Whole electrons as constraints: HPS⁻ as the P–S bond stretches, (7e, 6o)

The model geometry is Cs, with these bond lengths in Å: P–S 2.04; P–H 1.47. Angle: H–P–S 103°. From there P–S is set to r = 2.04, 3, 3.5 and 4.1 Å, the pieces moving rigidly. At each point H is the Coulomb Hamiltonian of 7 electrons in the 6 active orbitals of a ²A″ CASSCF/cc-pVDZ solution, with 13 inner orbitals (11 a′, 2 a″) kept full. This finite model is defined by its integrals in double precision, and its lower bounds say nothing about the continuum.

The active orbitals are rotated to diagonalize their Löwdin population on one side of the bond, A (P and H), assigned to A if that exceeds ½, and made natural within each side. At 4.1 Å, A has orbitals 1, 2, 3 and 4 of these (Cs labels):
1 (a′): σ(P–H); H 1s 49%, P 3p 48%
2 (a′): P 3p
3 (a″): P 3pπ
4 (a′): σ*(P–H); H 1s 48%, P 3p 43%
5 (a″): S 3pπ
6 (a′): S 3p

E(r) is H's lowest doublet eigenvalue, in millihartree (mEh) from −738.901 hartree, and the stretching energy is E(4.1 Å) − E(2.04 Å). Do the density-matrix lower bounds share out fractions of an electron, and what does it buy to forbid that?

Energy bounds are rounded outwards (lower ones down, upper ones up). The gaps and percentages that follow come from the printed numbers.

⟨H⟩ is linear in the one- and two-electron density matrices (the moments), so its minimum under conditions that every state obeys is a lower bound, here certified in interval arithmetic. The minimizing moments are called the optimum. With annihilators a, occupations n = a†a and their total N, ⟨B†B⟩ ≥ 0 for any linear combination B of monomials aa (D), a†a† (Q) or a†a (G). For aaa (T1) or a†aa (T2), the three-electron terms cancel in ⟨B†B + BB†⟩ ≥ 0. With S_z = S = 1/2, the sum rules are ⟨X(N↑ − 4)⟩ = ⟨X(N↓ − 3)⟩ = ⟨XS₊⟩ = 0 for X = 1 or a†a.

A count K, meaning a sum of occupations with integer coefficients, has integer eigenvalues, so ⟨(K − j)(K − j − 1)⟩ ≥ 0 for every whole j. This cut is linear in the moments. It says that if ⟨K⟩ has the fractional part f, then K's variance is at least f(1 − f), where G only asks for 0.

Full CI gives a numerically exact trial state Ψ, and a stretching energy of 97 mEh. Each lower bound below is followed by its gap to the trial energy, as a share of that. N_A counts the active electrons on A, and is listed by its mean and variance (rounded and uncertified). A ! marks a variance that no state could have.
r | E ≤ | N_A in Ψ | E ≥ by DQG | its N_A | E ≥ by DQG+T1+T2 | its N_A
2.04 Å | −0.385 | 4.221, 0.493 | −1.792 (1.5%) | 4.224, 0.485 | −0.402 (0.018%) | 4.221, 0.493
3 Å | 66.106 | 4.167, 0.216 | 59.66 (6.6%) | 4.243, 0.182 ! | 66.041 (0.067%) | 4.168, 0.215
3.5 Å | 87.853 | 4.076, 0.092 | 78.93 (9.2%) | 4.243, 0.069 ! | 86.608 (1.3%) | 4.205, 0.094 !
4.1 Å | 96.615 | 4.020, 0.023 | 80.58 (17%) | 4.272, 0.013 ! | 89.55 (7.3%) | 4.311, 0.038 !
So at 4.1 Å, DQG and DQG+T1+T2 share the charge between the sides as no state or mixture of states could.

At 4.1 Å, Ψ has the leading weights |211021⟩ 0.959, |221020⟩ 0.020, |011221⟩ 0.013, |111121⟩ 0.0039 (digits are occupations), and the mean occupations 1.97, 1.02, 1.00, 0.03, 2.00, 0.98. The DQG optimum has 1.97, 1.13, 1.15, 0.03, 1.38, 1.35. A search over coefficients 0 and ±1 now adds, at first one at a time, cuts that are violated by over 0.001 (n with no arrow counts both spins). Each line describes the optimum under the cuts above it, only the first few are shown, and a sum marked ≈ was taken before rounding. From DQG, each line's cut is the best of up to six tried, except an opening one for N_A.

From DQG, where E ≥ 80.58:
K = N_A = n₁ + n₂ + n₃ + n₄ has the mean 1.967 + 1.126 + 1.146 + 0.033 ≈ 4.272 and, from its terms' variances and covariances, the variance 0.061 + 0.120 + 0.126 + 0.063 + 2(0.001 + 0.001 − 0.062 − 0.116 + 0.004 − 0.007) ≈ 0.013, below 0.272×0.728 = 0.198 (in Ψ, 4.020 and 0.023). Imposing ⟨(K − 4)(K − 5)⟩ ≥ 0 gives E ≥ 94.30, with 86% of the gap closed.
K = n₃ + n₄↓ + n₅↓ − n₄↑ has the mean 1.966 and the variance 0.016, below 0.966×0.034 = 0.033 (in Ψ, 1.998 and 0.004). Imposing ⟨(K − 1)(K − 2)⟩ ≥ 0 gains next to nothing.

From DQG+T1+T2, where E ≥ 89.55:
K = N_A = n₁ + n₂ + n₃ + n₄ has the mean 4.311 and the variance 0.038, below 0.311×0.689 = 0.214 (in Ψ, 4.020 and 0.023). Imposing ⟨(K − 4)(K − 5)⟩ ≥ 0 gives E ≥ 96.214, with 94% of the gap closed.

At 3 Å, the orbitals are 1 [σ(P–H), a′], 2 [P 3pπ, a″], 3 [P 3p, a′], 4 [σ*(P–H), a′], 5 [S 3pπ, a″] and 6 [S 3p, a′], with the first 4 on A. Ψ has the leading weights |211021⟩ 0.694, |212020⟩ 0.135, |221011⟩ 0.060, |220012⟩ 0.056, and the mean occupations 1.97, 1.12, 1.05, 0.03, 1.88, 0.96. The DQG optimum has 1.97, 1.22, 1.03, 0.03, 1.77, 0.99.

From DQG, where E ≥ 59.66:
K = N_A = n₁ + n₂ + n₃ + n₄ has the mean 4.2434 and the variance 0.1824, below 0.2434×0.7566 = 0.1842 (in Ψ, 4.1667 and 0.2155). Imposing ⟨(K − 4)(K − 5)⟩ ≥ 0 gains next to nothing.
K = n₁↑ + n₄↑ − n₅↓ has the mean 0.2259 and the variance 0.1682, below 0.2259×0.7741 = 0.1749 (in Ψ, 0.1220 and 0.1081). Imposing ⟨K(K − 1)⟩ ≥ 0 gives E ≥ 59.74, with 1.2% of the gap closed so far.
K = n₃ + n₅↑ + n₆↓ has the mean 2.5783 and the variance 0.2358, below 0.5783×0.4217 = 0.2439 (in Ψ, 2.5985 and 0.2425). Imposing ⟨(K − 2)(K − 3)⟩ ≥ 0 gives E ≥ 59.80, with 2.2% of the gap closed so far.
K = n₁ + n₂↑ + n₄ has the mean 2.9794 and the variance 0.0163, below 0.9794×0.0206 = 0.0202 (in Ψ, 2.9771 and 0.0229). Imposing ⟨(K − 2)(K − 3)⟩ ≥ 0 gives E ≥ 59.84, with 2.8% of the gap closed so far.

The lower bounds after up to 32 such cuts each (at most 12 a round), with the share of each gap that the cut for N_A alone closes, and that all of them close (– if the search found none violated by over 0.001 at the start, or there was no gap):
r | DQG and cuts | N_A alone | all cuts | DQG+T1+T2 and cuts | N_A alone | all cuts
2.04 Å | −1.790 (1.4%) | – | 0.1% | −0.402 (0.018%) | – | –
3 Å | 59.86 (6.4%) | 0% (E ≥ 59.66) | 3.1% | 66.041 (0.067%) | – | –
3.5 Å | 83.15 (4.8%) | 45% (E ≥ 82.96) | 47% | 87.206 (0.67%) | 48% (E ≥ 87.205) | 48%
4.1 Å | 94.36 (2.3%) | 86% (E ≥ 94.30) | 86% | 96.214 (0.41%) | 94% (E ≥ 96.214) | 94%

At 4.1 Å, DQG with cuts (25 s, the whole search included) is tighter than DQG+T1+T2 without (5.4 s). In this orbital space the stretching energy is at least 80.58 − (−0.385) = 80.965 mEh by DQG, and at least 96.214 − (−0.385) = 96.599 by DQG+T1+T2 and cuts.